Confining the equilibrium size of ²Σ⁺ in three electrons on charges 3/2, 3/2, 1/2 and 1/2 (line)

Three electrons move in the continuum around fixed point charges: X(1), X(2), X(3) and X(4) lie on a line in that order, with spacing R. In atomic units Ĥ = h₁ + h₂ + h₃ + 1/r₁₂ + 1/r₁₃ + 1/r₂₃ + C/R, with h = −∇²/2 − (3/2)/r_X(1) − (3/2)/r_X(2) − (1/2)/r_X(3) − (1/2)/r_X(4). Here C/R is the centres' exact repulsion, so C is (1/4)/1 + (3/4)/1 + (9/4)/1 + 2·(3/4)/2 + (3/4)/3 = 4.25. The point group is C∞v, of whose rotations about the z axis only multiples of 45° are used to sort the states. E(R) is the lowest level in ²Σ⁺ (totally symmetric). Where is its minimum, with the shape held fixed?

Bounds are rounded outwards (lower ones down, upper ones up), and each chord's constant term comes from its rounded slope. Gaps and the percentage come from the printed numbers, and the gaps are rounded up.

At each size, h is replaced by certified lower bounds on its levels, and 1/r₁₂ by the smaller (Q r₁₂ Q)⁻¹ on a set Q of orbital pairs. That is Bazley's lower bound on E, and it also gives a ρ below the next level. A normalized ψ of K correlated Gaussians gives the upper bound λ, with residual r = (Ĥ − λ)ψ. For a shift c that makes Ĥ + c positive, (Ĥ − E)(Ĥ − ρ)/(Ĥ + c) ≥ 0. This weighted form of Temple's inequality puts E within the gap μ(ρ + c)/(ρ − λ) of λ, for a certified μ ≥ ⟨r|(Ĥ + c)⁻¹|r⟩, rounded up far enough to cover the rounding of λ. An uncertified scan with a small basis locates the well and guides the choice of sizes. At R = 2.32, where ρ = −2.454 and c = 9.969:

K | λ | weighted gap
16 | −2.635 | 0.0450·7.515/0.181 ≤ 1.869
32 | −2.657 | 0.0214·7.515/0.203 ≤ 0.793
64 | −2.664 | 0.00682·7.515/0.210 ≤ 0.245
128 | −2.6673 | 0.00201·7.515/0.2133 ≤ 0.0709
256 | −2.6680 | 0.000475·7.515/0.2140 ≤ 0.0167

The well's lowest upper bound is U = −2.6680, at R = 2.32. Other sizes, each with its own c, can do with fewer Gaussians where they lie well above that:

R | Bazley | ρ | K | λ | weighted gap | best lower bound L | seconds
0.6 | −1.1481 | −0.835 | 16 | −1.018 | 0.0748·13.482/0.183 ≤ 5.511 | −1.1481 | 19
1.15 | −2.5458 | −2.174 | 256 | −2.4840 | 0.000644·8.631/0.3100 ≤ 0.0180 | −2.5020 | 180
1.5 | −2.6781 | −2.368 | 256 | −2.6252 | 0.000678·8.099/0.2572 ≤ 0.0214 | −2.6466 | 160
2.32 | −2.7187 | −2.454 | 256 | −2.6680 | 0.000475·7.515/0.2140 ≤ 0.0167 | −2.6847 | 160
4 | −2.6959 | −2.600 | 256 | −2.6391 | 0.000133·7.838/0.0391 ≤ 0.0267 | −2.6658 | 150
4.15 | −2.7164 | −2.623 | 256 | −2.6367 | 0.000109·7.853/0.0137 ≤ 0.0625 | −2.6992 | 150
4.3 | −2.6924 | −2.608 | 256 | −2.6345 | 0.000109·7.904/0.0265 ≤ 0.0326 | −2.6671 | 150
4.65 | −2.6828 | −2.608 | 256 | −2.6300 | 7.03×10⁻⁵·7.979/0.0220 ≤ 0.0255 | −2.6555 | 140
5.3 | −2.6761 | −2.614 | 256 | −2.6237 | 4.50×10⁻⁵·8.085/0.0097 ≤ 0.0376 | −2.6613 | 130
5.6 | −2.6678 | −2.611 | 256 | −2.6215 | 4.03×10⁻⁵·8.131/0.0105 ≤ 0.0313 | −2.6528 | 120
6 | −2.6675 | −2.614 | 256 | −2.6190 | 2.82×10⁻⁵·8.178/0.0050 ≤ 0.0462 | −2.6652 | 120
6.8 | −2.6706 | −2.622 | 64 | −2.614 | no bound | −2.6706 | 23

Scaling lengths by R turns R²Ĥ into a kinetic energy plus R times a fixed potential, so R²E is concave and lies above its chords. Between sizes a and b, R²(E − U) is therefore at least its own chord less |U|(R − a)(b − R). Give each size with L > U the reach w = R√((L − U)/|U|), rounded down. By Cauchy–Schwarz, E stays above U between two sizes whose reaches add up to more than the step between them:

R | L − U | w | w + next w, against the step
0.6 | 1.5199 | 0.452 | 0.738 > 0.55
1.15 | 0.1660 | 0.286 | 0.42 > 0.35
1.5 | 0.0214 | 0.134 | —
2.32 | −0.0167 | no reach | —
4 | 0.0022 | 0.114 | —
4.15 | −0.0312 | no reach | —
4.3 | 0.0009 | 0.0789 | 0.3969 > 0.35
4.65 | 0.0125 | 0.318 | 0.583 ≤ 0.65
5.3 | 0.0067 | 0.265 | 0.687 > 0.3
5.6 | 0.0152 | 0.422 | 0.616 > 0.4
6 | 0.0028 | 0.194 | —
6.8 | −0.0026 | no reach | —

For small R, uniting the centres and dropping the electrons' repulsion (1s² 2s, charge 4) gives E ≥ −18 + 4.25/R, which is at least 3.25 up to R = 0.2. Its reach there is 0.297, and 0.749 > 0.4 joins it to R = 0.6. Over R ≤ 6, then, E is lowest between R = 1.5 and 5.3 (±56%), which proves a local minimum. The chords there, rounded down to R²E ≥ 9.5853 − 10.3601R, 24.4966 − 16.7874R, 59.5920 − 25.5612R, 31.7463 − 18.8514R, 50.2475 − 23.1540R and 66.6104 − 26.6729R, keep E above −2.800, −2.877, −2.700, −2.700, −2.668 and −2.671, so that minimum is in [−2.877, −2.6680]. Reaching R = 5.6 from there costs at least 0.0152. Bazley's bounds alone first exceed U at R = 1.15 and 5.6, going outwards.